LiHe₃⁸⁺ as a flat trigonal pyramid: a lower bound from the local energy of a combination of Slater functions

An electron moves around these fixed nuclei, with positions (x, y, z) in bohr:
  1: charge 3 at (0, 0, 0.094)
  2: charge 2 at (0.46, 0, −0.106)
  3: charge 2 at (−0.23, 0.398, −0.106)
  4: charge 2 at (−0.23, −0.398, −0.106)
E is the ground-state energy. In atomic units, without the constant repulsion between the nuclei, H = −∇²/2 + V, where V is the sum over the nuclei of −(charge)/(distance from the nucleus). Write Δ for ∇².
A variational calculation with many Gaussians gives E ≈ −16.00 (computed). The task is to prove a lower bound without a basis set.

Terms that are alike share a coefficient, and are written as sums:
  Σ is over all the nuclei
  Σ_A is over nucleus 1
  Σ_B is over nuclei 2, 3 and 4
  Σ_K is over the pairs (1, 2), (1, 3) and (1, 4), 0.50 apart
Inside a sum, a is the electron's distance from the first nucleus and b from the second. So |∇a| = 1 and Δa = 2/a, and c = ∇a·∇b is the cosine of the angle between the directions to the two nuclei. Also r² = x² + y² + z².

For a positive function P, which may have cusps but no kink across a surface, the local energy of φ = P is
  W = Hφ/φ = V − ΔP/(2P).
For any state ψ, integration by parts gives ⟨ψ|H − W|ψ⟩ = ∫|∇ψ − ψ∇φ/φ|²/2 ≥ 0, so E ≥ inf W (Barta's inequality). If P is a linear combination of fixed functions, W ≥ a given bound is one linear constraint on the coefficients for each point, so the best bound comes from linear programs, and needs no integrals. Only a few constraints are active. Adding a multiple of f to P changes W at the rate ((V − W)f − Δf/2)/P. The sum of these rates, weighted by the active constraints' Lagrange multipliers, is the rate at which the best bound starts to change, so it gives the coefficient's sign. The exception is an f that outgrows P far away, as a negative coefficient would then make P negative. Limits are for ε → 0⁺. Where W diverges, the constraint is that its leading coefficient is not negative, and the rates are those of that coefficient. The rates use the printed coefficients. Multipliers and optimized values are only computed. The multipliers add up to 1, apart from those where W diverges, and negligible ones are left out. “Proved” means that P > 0 and W ≥ the bound were verified for all configurations by interval arithmetic on boxes, with 1/r as a coordinate far away, and with each pole bounded through its coefficient. Proved bounds are rounded down, and the gaps and their percentages come from the bounds and E as printed.

Far away, W tends to −k²/2 if P falls off as exp(−kr), so the bound can only approach E if k ≤ √(−2E) ≈ 5.66. Start with equal orbitals on all the nuclei, P = Σ(exp(−5.2a)). At a nucleus, W has a pole with coefficient 5.2/P minus the charge. For one nucleus of each kind:
  nucleus 1: P ≈ 1.221, coefficient 1.259
  nucleus 2: P ≈ 1.105, coefficient 2.706
No pole is negative, and E ≥ −22.5 is proved, which leaves a gap of 6.5 to the computed E. W is lowest at (0, 0, −0.17), 0.26 from nucleus 1, which is constraint (1).

Each new term comes from a scan of simple ones, with exponents and constants sized from the variational calculation. Every candidate in turn is added, with all the coefficients roughly optimized, and is set aside if that fails or makes them very large. One of the rest is picked by how close its bound comes to the computed E, with a penalty for a long formula. The other candidates shown are sampled afterwards, favouring those that gain, but leaving out any that beat it or nearly tie. Pairs of the candidates shown are tried too, though some may be skipped. A pair is kept only if it looks clearly better than those tried that include the term picked and have no tiny coefficient. The search also tries dropping a term that it added earlier. These tries are reported only when they are adopted.

Round 1. About 55 candidates are tried for a term βf, including these:
  f = Σ_B(a exp(−15a)), Δf = Σ_B((2/a − 60 + 225a) exp(−15a)).
  f = Σ_K((a² − b²) exp(−10a)), Δf = Σ_K((−60a + 20b²/a + 100a² − 100b² + 40bc) exp(−10a)).
  f = Σ_K((a + b) exp(−2.6a − 2.6b)), Δf = Σ_K((2/a − 5.2(a + b)/a + 2/b − 5.2(a + b)/b − 10.4(1 + c) + 13.52(1 + c)(a + b)) exp(−2.6a − 2.6b)). It outgrows P far away, so β ≥ 0.
  f = exp(−10√(0.3 + r²)), Δf = (100r²/(0.3 + r²) + 10r²/((0.3 + r²)√(0.3 + r²)) − 30/√(0.3 + r²)) exp(−10√(0.3 + r²)).
  f = Σ_K(exp(−2.6a − 2.6b)), Δf = Σ_K((−5.2/a − 5.2/b + 13.52(1 + c)) exp(−2.6a − 2.6b)).
  f = Σ_A(a³ exp(−5.2a)), Δf = Σ_A((12a − 41.6a² + 27.04a³) exp(−5.2a)). It outgrows P far away, so β ≥ 0.
  f = Σ_K((b − a) exp(−5.2b)), Δf = Σ_K((−2/a + 2/b − 10.4(b − a)/b + 10.4(c − 1) + 27.04(b − a)) exp(−5.2b)).
With all the coefficients optimized again:
  f | rate at (1) | best β | bound
  Σ_B(a exp(−15a)) | −0.14 | −7.9 | −21.4
  Σ_K((a² − b²) exp(−10a)) | 2.5 | 0.29 | −21.8
  Σ_K((a + b) exp(−2.6a − 2.6b)) | 3.7 | 0.76 | −21.5
  exp(−10√(0.3 + r²)) | 0.12 | 46 | −19.9
  Σ_K(exp(−2.6a − 2.6b)) | 5.2 | 3.6 | −18.4
  Σ_A(a³ exp(−5.2a)) | −0.20 | no gain (meaning under about 1% of what is left to gain)
  Σ_K((b − a) exp(−5.2b)) | 2.7 | 1.1 | −19.7
Keep Σ_K(exp(−2.6a − 2.6b)), so that P = Σ(exp(−5.2a)) + β Σ_K(exp(−2.6a − 2.6b)).
With β = 3.6, E ≥ −18.4 is proved, which leaves a gap of 2.4.
At the optimum, the active constraints are:
  (1) (0, 0, −0.33), 0.42 from nucleus 1: multiplier 0.52
  (2) (0, 0, 0.24), 0.15 from nucleus 1: multiplier 0.48

Round 2. About 55 candidates are tried for a term γf, including these:
  f = Σ_K(exp(−5.2b)/(1 + a)), Δf = Σ_K((−10.4/(b(1 + a)) + 27.04/(1 + a) − 2/(a(1 + a)²) + 10.4c/(1 + a)² + 2/(1 + a)³) exp(−5.2b)).
  f = Σ_B(exp(−5.2a)), Δf = Σ_B((27.04 − 10.4/a) exp(−5.2a)).
  f = Σ_A(exp(−5.2a)/(0.3 + a)), Δf = Σ_A((−10.4/(a(0.3 + a)) + 27.04/(0.3 + a) − 2/(a(0.3 + a)²) + 10.4/(0.3 + a)² + 2/(0.3 + a)³) exp(−5.2a)).
  f = Σ_K(exp(−5.2b)/(0.3 + a)), Δf = Σ_K((−10.4/(b(0.3 + a)) + 27.04/(0.3 + a) − 2/(a(0.3 + a)²) + 10.4c/(0.3 + a)² + 2/(0.3 + a)³) exp(−5.2b)).
With all the coefficients optimized again:
  f | rates at (1), (2) | weighted sum | best γ | bound
  Σ_K(exp(−5.2b)/(1 + a)) | −0.49, −0.84 | −0.66 | −1.5 | −17.48
  Σ_B(exp(−5.2a)) | −0.63, −1.1 | −0.86 | −0.97 | −17.67
  Σ_A(exp(−5.2a)/(0.3 + a)) | −0.91, 3.8 | 1.4 | 0.13 | −18.30
  Σ_K(exp(−5.2b)/(0.3 + a)) | −1.3, −2.0 | −1.6 | −0.78 | −17.17
Keep Σ_K(exp(−5.2b)/(0.3 + a)), so that P = Σ(exp(−5.2a)) + β Σ_K(exp(−2.6a − 2.6b)) + γ Σ_K(exp(−5.2b)/(0.3 + a)).
With γ = −0.78 and β = 4, E ≥ −17.19 is proved, which leaves a gap of 1.2.

Round 3. About 50 candidates are tried for a term δf, including these:
  f = Σ_K(exp(−5.2b)/(1 + a)).
  f = Σ_A(a² exp(−5.2a)), Δf = Σ_A((6 − 31.2a + 27.04a²) exp(−5.2a)). It outgrows P far away, so δ ≥ 0.
  f = Σ_K(b² exp(−5.2a)), Δf = Σ_K((6 − 10.4b²/a + 27.04b² − 20.8bc) exp(−5.2a)). It outgrows P far away, so δ ≥ 0.
  f = Σ_K(exp(−4.16a − 1.04b)), Δf = Σ_K((−8.32/a − 2.08/b + 1.0816(17 + 8c)) exp(−4.16a − 1.04b)).
  f = z² exp(−10√(0.1 + r²)), Δf = (2 + 100r²z²/(0.1 + r²) + 10r²z²/((0.1 + r²)√(0.1 + r²)) − 70z²/√(0.1 + r²)) exp(−10√(0.1 + r²)).
With all the coefficients optimized again:
  f | best δ | bound
  Σ_K(exp(−5.2b)/(1 + a)) | 0.31 | −17.14
  Σ_A(a² exp(−5.2a)) | 1.6 | −17.05
  Σ_K(b² exp(−5.2a)) | no gain
  Σ_K(exp(−4.16a − 1.04b)) | −0.15 | −17.13
  z² exp(−10√(0.1 + r²)) | 38 | −16.69
Keep z² exp(−10√(0.1 + r²)), so that P = Σ(exp(−5.2a)) + β Σ_K(exp(−2.6a − 2.6b)) + γ Σ_K(exp(−5.2b)/(0.3 + a)) + δz² exp(−10√(0.1 + r²)).
With δ = 40, γ = −0.77 and β = 4, E ≥ −16.7 is proved, which leaves a gap of 0.70.
At the optimum, the active constraints are:
  (1) (0, 0, −0.69), 0.74 from nuclei 2, 3 and 4: multiplier 0.57
  (2) (−0.36, 0, −0.14), 0.42 from nuclei 3 and 4: multiplier 0.4
  (3) (−0.2, 0.35, −0.1), 0.057 from nucleus 3: multiplier 0.03
  (4) (ε, 0, 0.094), on nucleus 1: the coefficient of 1/ε in W, multiplier 0.18

Round 4. So far k = 5.2. Try other values in P = Σ(exp(−ka)) + β Σ_K(exp(−0.5ka − 0.5kb)) + γ Σ_K(exp(−kb)/(0.3 + a)) + δz² exp(−10√(0.1 + r²)), optimizing the coefficients for each:
  k = 4: −22.39
  k = 4.5: −19.65
  k = 4.9: −17.54
  k = 5.2: −16.69
  k = 5.3: −16.96
  k = 5.6: −17.92
So k stays at 5.2.

Round 5. About 50 candidates are tried for a term ηf, including these:
  f = Σ_K(ab exp(−7.5a − 7.5b)), Δf = Σ_K((2a/b + 2b/a − 15a(2 + c) − 15b(2 + c) + 2c + 112.5ab(1 + c)) exp(−7.5a − 7.5b)).
  f = exp(−10√(0.1 + r²)), Δf = (100r²/(0.1 + r²) + 10r²/((0.1 + r²)√(0.1 + r²)) − 30/√(0.1 + r²)) exp(−10√(0.1 + r²)).
  f = Σ_B(a exp(−5.2a)), Δf = Σ_B((2/a − 20.8 + 27.04a) exp(−5.2a)). It outgrows P far away, so on its own it needs η ≥ 0.
  f = Σ_K((a − b)² exp(−2.6a − 2.6b)), Δf = Σ_K((4(a − b)/a − 5.2(a − b)²/a − 4(a − b)/b − 5.2(a − b)²/b + 4(1 − c) + 13.52(1 + c)(a − b)²) exp(−2.6a − 2.6b)).
  f = exp(−5.2√(0.3 + r²)), Δf = (27.04r²/(0.3 + r²) + 5.2r²/((0.3 + r²)√(0.3 + r²)) − 15.6/√(0.3 + r²)) exp(−5.2√(0.3 + r²)).
With all the coefficients optimized again:
  f | rates at (1), (2), (3), (4) | weighted sum | best η | bound
  Σ_K(ab exp(−7.5a − 7.5b)) | −0.0031, −0.0049, −0.062, −0.0089 | −0.0072 | −31 | −16.59
  exp(−10√(0.1 + r²)) | −0.041, −0.049, −0.14, −0.028 | −0.052 | −0.83 | −16.65
  Σ_B(a exp(−5.2a)) | 0.59, 0.23, −5.4, −0.085 | 0.25 | 0.068 | −16.68
  Σ_K((a − b)² exp(−2.6a − 2.6b)) | −0.088, −0.28, 1.8, 0.19 | −0.074 | −0.32 | −16.67
  exp(−5.2√(0.3 + r²)) | 0.13, 0.098, −0.47, −0.043 | 0.091 | 1.5 | −16.63
Some of their pairs, including the one that looked best, as ηf + ζg:
  f | g | best η, ζ | bound
  Σ_B(a exp(−5.2a)) | Σ_K((a − b)² exp(−2.6a − 2.6b)) | 0.053, −0.27 | −16.67
  Σ_K(ab exp(−7.5a − 7.5b)) | exp(−5.2√(0.3 + r²)) | −12, 1.0 | −16.54
  Σ_K(ab exp(−7.5a − 7.5b)) | Σ_B(a exp(−5.2a)) | −21, 0.11 | −16.58
  Σ_K((a − b)² exp(−2.6a − 2.6b)) | exp(−5.2√(0.3 + r²)) | 52, 130 | −16.46
Keep Σ_K((a − b)² exp(−2.6a − 2.6b)) and exp(−5.2√(0.3 + r²)), so that P = Σ(exp(−5.2a)) + β Σ_K(exp(−2.6a − 2.6b)) + γ Σ_K(exp(−5.2b)/(0.3 + a)) + δz² exp(−10√(0.1 + r²)) + η Σ_K((a − b)² exp(−2.6a − 2.6b)) + ζ exp(−5.2√(0.3 + r²)).
With ζ = 100, η = 40, δ = 100, γ = −2.8 and β = 37.1, E ≥ −16.48 is proved, which leaves a gap of 0.48.

In all, P = Σ(exp(−5.2a)) + 37.1 Σ_K(exp(−2.6a − 2.6b)) − 2.8 Σ_K(exp(−5.2b)/(0.3 + a)) + 100z² exp(−10√(0.1 + r²)) + 40 Σ_K((a − b)² exp(−2.6a − 2.6b)) + 100 exp(−5.2√(0.3 + r²))
gives E ≥ −16.48. The gap is 3.0% of the binding energy, −E.